Bounds on the magnetization curve of the mixed-spin (1/2, 3/2) Heisenberg antiferromagnet on the two-sublattice square lattice

Spins 1/2 (A sites) and 3/2 (B sites) sit on the infinite square lattice. Its 2D cell has two sites (A, B), and B(1,0) is B shifted by (1,0) cells. Each cell's four bonds are equivalent, with J = 1: A–B, A–B(1,0), A–B(0,1), A–B(1,1).
H = Σ J Sᵢ·Sⱼ − h Σ Sᶻᵢ counts each bond once, with ħ = 1. Bound the ground-state energy per site e at every h ≥ 0, and the field h* at which all spins become polarized.

Decimal bounds and ranges are rounded outwards (lower ends down, upper ends up). Gaps come from the rounded bounds.

Let c be the mean of ⟨S·S⟩ over the bonds, and m that of ⟨Sᶻ⟩, which by site letter is m = (1/2)m(A) + (1/2)m(B). Then e = 2c − hm. A piece with total spin T has Tᶻ ≤ T, so any rising line under its levels, plotted against T, is an operator inequality in Tᶻ. Averaged over the piece's symmetry copies, it holds for these means in any state. S₁, S₂, … are a piece's spins as listed, and a sum of spins shares its letter with its quantum number.

The bond A–B has levels −5/4, 3/4 at T = 1, 2, so c ≥ max[−5/4, 2m(A) + 2m(B) − 13/4].
(a) On the square {A, A(1,0), B(1,0), B(1,1)} (opposite corners first), K = S₁+S₂, L = S₃+S₄ and T = K+L give K·L = (1/2)T(T+1) − (1/2)L(L+1) − (1/2)K(K+1). Its lowest level for each T is −2, −3, −4, −1, 3 at T = 0, 1, 2, 3, 4, and Tᶻ averages to 2m(A) + 2m(B). So
  4c ≥ max[−4, 6m(A) + 6m(B) − 10, 8m(A) + 8m(B) − 13].
(b) On the four-arm star {A, B, B(1,0), B(0,1), B(1,1)}, K = S₂+S₃+S₄+S₅ and T = S₁+K give S₁·K = (1/2)T(T+1) − (1/2)K(K+1) − 3/8. Its lowest level for each T is −1, −3/2, −2, −5/2, −3, −7/2, 3 at T = 1/2, 3/2, 5/2, 7/2, 9/2, 11/2, 13/2, and Tᶻ averages to m(A) + 4m(B). So
  4c ≥ max[−7/2, (13/2)m(A) + 26m(B) − 157/4].

Minimizing e under these, with c ≤ 3/4, |m(A)| ≤ 1/2 and |m(B)| ≤ 3/2, gives a broken line:
h | optimal c | optimal m(A), m(B) | e ≥
0 to 6 | −7/8 | −7/18, 53/36 | −7/4 − (13/24)h
6 to 8 | −1/4 | 1/26, 19/13 | −1/2 − (3/4)h
above 8 | 3/4 | 1/2, 3/2 | 3/2 − h
As e is concave in h, and its slope is at least −1, only the corners need proof, each by a positive combination of the inequalities:
  h = 0: e = 2c ≥ −7/4
  h = 6: e = (2c − 3m(A) − 3m(B)) ≥ −5
  h = 8: e = 2(c − 2m(A) − 2m(B)) ≥ −13/2

Trial states give upper bounds. In the cone state the spins have azimuth 0° at A, 180° at B in every cell, and one polar angle θ. So e ≤ −(3/2) sin²θ + (3/2) cos²θ − h cos θ, which is least at cos θ = (1/6)h, up to 1.
State 1 has A down and the rest up: c = −3/4 and m = 1/2, so e ≤ −3/2 − (1/2)h.
State 2 has all spins up: c = 3/4 and m = 1, so e ≤ 3/2 − h.

The pieces are added one at a time below. Gaps are relative to 1.500, the size of the trial energy at h = 0. The last column is what the inequalities allow once e is at most the trial energy, before that is rounded.
h | e ≥ from bonds | with (a) | with (b) | e ≤ | gap | m over its saturated value
0 | −2.500 | −2.000 | −1.750 | −1.500 (state 1) | 17% | ≤ 0.59
2 | −3.500 | −3.000 | −2.834 | −2.500 (state 1) | 22% | 0.37 to 0.63
4 | −4.500 | −4.000 | −3.917 | −3.500 (state 1) | 28% | 0.43 to 0.75
6 | −5.500 | −5.000 | −5.000 | −4.500 (state 2) | 33% | 0.45 to 1.00

Above h = 8 the lower bound equals the polarized state's energy, so h* ≤ 8. The cone is lower than that state up to h = 6. Small tilts εu, with u = 3, −1 on A, B, do better. As Σ(uᵢ − uⱼ)² is 64, they change a cell's energy by ε²/2 times hΣSᵢuᵢ² − ΣJSᵢSⱼ(uᵢ − uⱼ)² = 6h − 48, which is negative for h < 8. So h* = 8 exactly.